Weighted clusters for the spin-1/2 Heisenberg model on the rhombohedral lattice, J = (1, 0.3)

Spins 1/2 sit on the infinite rhombohedral lattice (triangular layers in ABC stacking). Its 3D cell has one site (A), and A(1,−1,0) is A shifted by (1,−1,0) cells. Each cell's six bonds form two symmetry classes:
class 1, J₁ = 1: A–A(1,−1,0), A–A(1,0,1), A–A(0,1,1) (in a layer, making sheets)
class 2, J₂ = 0.3: A–A(1,0,0), A–A(0,1,0), A–A(0,0,1) (between layers, making a connected net)
H = Σ J Sᵢ·Sⱼ counts each bond once, with ħ = 1. Bound the ground-state energy per site, e.

Bounds are rounded outwards (lower ones down, upper ones up), and a tiny safety margin can shift even round values. Unless stated otherwise, gaps and percentages come from the printed numbers.

Let c₁, c₂ be the means of ⟨S·S⟩ over each class. Then e = 3c₁ + 0.9 c₂. Adding angular momenta shows 3c₁ ≥ −3/4 on a triangle (A, A(1,−1,0), A(0,−1,−1)) and c₁ + 2c₂ ≥ −3/4 on a triangle (A, A(1,0,0), A(0,0,−1)). Multiplying by 0.85 and 0.45 and summing gives e ≥ −0.9750.

Any state bounds e from above. These repeat a unit along the given cell vectors, perhaps with commuting or disjoint gates on top, so that interval arithmetic can evaluate them on the infinite lattice.
optimized unit | repeated by | e ≤
eleven unentangled spins | (2,1,0) (1,0,2) (1,−2,−1) | −0.3825
eleven spins with 66 commuting gates exp(−iθSᶻSᶻ), one a bond, in local axes | (2,1,0) (1,0,2) (1,−2,−1) | −0.5113
one 16-site cluster | (3,0,2) (1,−1,−2) (0,2,0) | −0.4974
one 16-site cluster joined by three 4-site gates | (3,0,2) (1,−1,−2) (0,2,0) | −0.5233

For Anderson's cluster bound, spread one cell's total couplings, 3 for c₁ and 0.9 for c₂, over the matching terms in a cluster, to make an operator W. Averaged over its symmetry copies, ⟨W⟩ = e in the ground state, so e ≥ λ for its lowest eigenvalue λ. The weights can be tuned, and other terms added with weights that cancel over equivalent places, since neither changes that average. These are six of 50 clusters tried with tuned weights, each the best trade-off of bound and simplicity in its size range, except III, picked as a weaker contrast:
I, a triangle with two of its 22 neighbours: A, A(1,0,0), A(0,0,−1), A(0,1,0), A(1,−1,−1)
II, a tetrahedron with three of its 24 neighbours: A, A(1,0,0), A(0,1,0), A(0,0,−1), A(1,1,1), A(1,−1,−1), A(−1,1,−1)
III, a tetrahedron with three of its 24 neighbours and one further site: A, A(1,0,0), A(0,1,0), A(0,0,−1), A(1,1,0), A(1,0,−1), A(0,1,−1), A(1,1,−1)
IV, a triangle with eight of its 22 neighbours: A, A(1,0,0), A(0,0,−1), A(0,1,0), A(1,−1,−1), A(1,−1,0), A(0,−1,−1), A(1,0,1), A(−1,0,−1), A(−1,1,0), A(0,1,1)
V, A with its twelve neighbours: A, A(1,−1,0), A(−1,1,0), A(1,0,1), A(−1,0,−1), A(0,1,1), A(0,−1,−1), A(1,0,0), A(−1,0,0), A(0,1,0), A(0,−1,0), A(0,0,1), A(0,0,−1)
VI, a class-1 bond with 14 of its 18 neighbours: A, A(1,−1,0), A(1,0,0), A(0,−1,0), A(1,0,1), A(0,−1,−1), A(−1,1,0), A(2,−2,0), A(0,0,1), A(0,0,−1), A(1,−1,1), A(1,−1,−1), A(−1,0,−1), A(0,1,1), A(2,−1,1), A(1,−2,−1)

The table has certified lower bounds on e, with the number of free weights in brackets. The gap is from a row's best bound to the best trial state's energy, relative to that energy's magnitude, 0.5233.
cluster | sites | bonds by class | equal weights | tuned weights | added pair terms | added four-site terms | gap | seconds
I | 5 | 5+3 | −1.0803 | −0.8604 (3) | none free | −0.7965 (4) | 52% | <0.1
II | 7 | 9+3 | −0.9873 | −0.7908 (1) | none free | none free | 51% | <0.1
III | 8 | 6+12 | −0.9001 | −0.9001 (1) | none free | none free | 72% | 0.3
IV | 11 | 17+11 | −0.8761 | −0.6709 (14) | −0.6680 (24) | not run | 28% | 0.7
V | 13 | 18+18 | −0.7906 | −0.6596 (3) | none free | −0.6512 (18) | 24% | 3
VI | 16 | 25+18 | −0.7859 | −0.6526 (11) | −0.6444 (26) | not run | 23% | 35
On VI, tuned weights close 51% of the gap from −0.7859 and added pair terms 3.1%. The 7 sites of II beat the 8 of III by 0.1093.

Number the sites of VI from 1 to 16. Each row's terms share its weight evenly.
for | terms | equal weight | mean in a ground state of that W | tuned weight
c₁ | 1–2 | 0.12 | −0.394 | 0.3753
c₁ | 1–5, 1–6, 2–5, 2–6 | 0.48 | −0.090 | 1.0288
c₁ | 1–7, 2–8 | 0.24 | −0.083 | 0.3207
c₁ | 1–13, 1–14, 2–15, 2–16 | 0.48 | −0.095 | 0.7584
c₁ | 3–10, 3–12, 4–9, 4–11 | 0.48 | −0.248 | 0.0257
c₁ | 5–14, 5–15, 6–13, 6–16 | 0.48 | −0.387 | 0.2979
c₁ | 7–13, 7–14, 8–15, 8–16 | 0.48 | −0.425 | 0.1854
c₁ | 9–11, 10–12 | 0.24 | −0.243 | 0.0078
c₂ | 1–3, 1–4, 2–3, 2–4 | 0.2 | −0.019 | 0.3644
c₂ | 1–9, 1–10, 2–11, 2–12 | 0.2 | −0.178 | 0.2253
c₂ | 3–5, 4–6 | 0.1 | −0.110 | 0.1032
c₂ | 5–9, 5–11, 6–10, 6–12 | 0.2 | −0.035 | 0.1026
c₂ | 9–14, 10–13, 11–15, 12–16 | 0.2 | −0.029 | 0.1045
Equal weights let c₁ be −0.425 on 7–13 but −0.083 on the equivalent 1–7. Tuning gives these two terms the weights 0.046 and 0.16, and both means become −0.197 in a mixture of the tuned W's lowest states. For total Sᶻ = 0, 1, 2, 3, 4, W's lowest levels are −0.6525, −0.6525, −0.6525, −0.6474, −0.6380, and no other sector goes below the least of them. With these rounded weights, interval Cholesky factorization proves W ≥ −0.6526, so e ≥ −0.6526.

That optimum still tells apart operators that the lattice makes equivalent. Added terms equalize the sets (a), (b) and (c) in turn, each the best of up to four tried, using nine of the 15 further free weights.
set | added terms | mean just before its turn | weight
(a) | S·S on 3–7, 3–8, 4–7, 4–8 | 0.015 | 0.026
(a) | S·S on 3–13, 3–16, 4–14, 4–15 | 0.044 | −0.003
(a) | S·S on 5–10, 5–12, 6–9, 6–11 | 0.002 | 0.038
(a) | S·S on 9–13, 10–14, 11–16, 12–15 | 0.018 | 0.008
(a) | S·S on 9–15, 10–16, 11–14, 12–13 | −0.073 | −0.069
(b) | S·S on 1–8, 2–7 | 0.001 | 0.067
(b) | S·S on 5–13, 5–16, 6–14, 6–15 | −0.054 | 0.004
(b) | S·S on 13–16, 14–15 | −0.099 | −0.071
(c) | S·S on 1–15, 1–16, 2–13, 2–14 | 0.132 | −0.126
(c) | S·S on 5–6 | 0.146 | 0.004
(c) | S·S on 5–7, 5–8, 6–7, 6–8 | 0.171 | 0.079
(c) | S·S on 13–14, 15–16 | 0.166 | 0.043
The 13 earlier weights are now 0.377, 1.001, 0.357, 0.808, 0.043, 0.23, 0.182, 0.002, 0.394, 0.27, 0.093, 0.067, 0.076. With this rounding, W ≥ −0.6452, so e ≥ −0.6452, a gain of 0.0074. With unrounded weights, the three steps bring 32%, 31% and 37% of the gain. The table's −0.6444 comes from a separate certificate, with all 26 free weights tuned to seven decimals.

The best lower bound is the table's entry for VI with added pair terms, whose certificate isn't printed. So −0.6444 ≤ e ≤ −0.5233, which is 0.1408 to 0.2619 below the unentangled state's −0.3825. Diagonalizing 15 sites with periods (2,−1,2) (1,2,1) (1,−1,−2) gives an uncertified −0.5560.
uncertified mean | optimum of cluster VI | best trial state | difference × coefficient in e
c₁ | −0.1939 | −0.1662 | 0.0831
c₂ | −0.0695 | −0.0274 | 0.0379
The last column adds up to 0.1210, which differs from cluster VI's gap of 0.1211 owing to rounding.

Retuning cluster V, without added terms, at other values of J₂ gives these bounds, beside its uncertified means:
J₂ | e ≥ | c₁ | c₂
−0.3 | −0.6570 | −0.20 | 0.05
−0.1 | −0.6359 | −0.21 | 0.02
0.1 | −0.6359 | −0.21 | −0.02
0.5 | −0.7005 | −0.19 | −0.08
0.7 | −0.7591 | −0.18 | −0.11
1.1 | −0.9204 | −0.13 | −0.16
Used as a trial state at another J₂, the original ground state has energy e + (3c₂)(J₂ − 0.3), which can't be below that row's bound. Since e ≤ −0.5233, J₂ = 1.1 gives c₂ ≥ (−0.9204 + 0.5233)/2.4 ≥ −0.166 and J₂ = −0.3 gives c₂ ≤ (−0.6570 + 0.5233)/(−1.8) ≤ 0.075.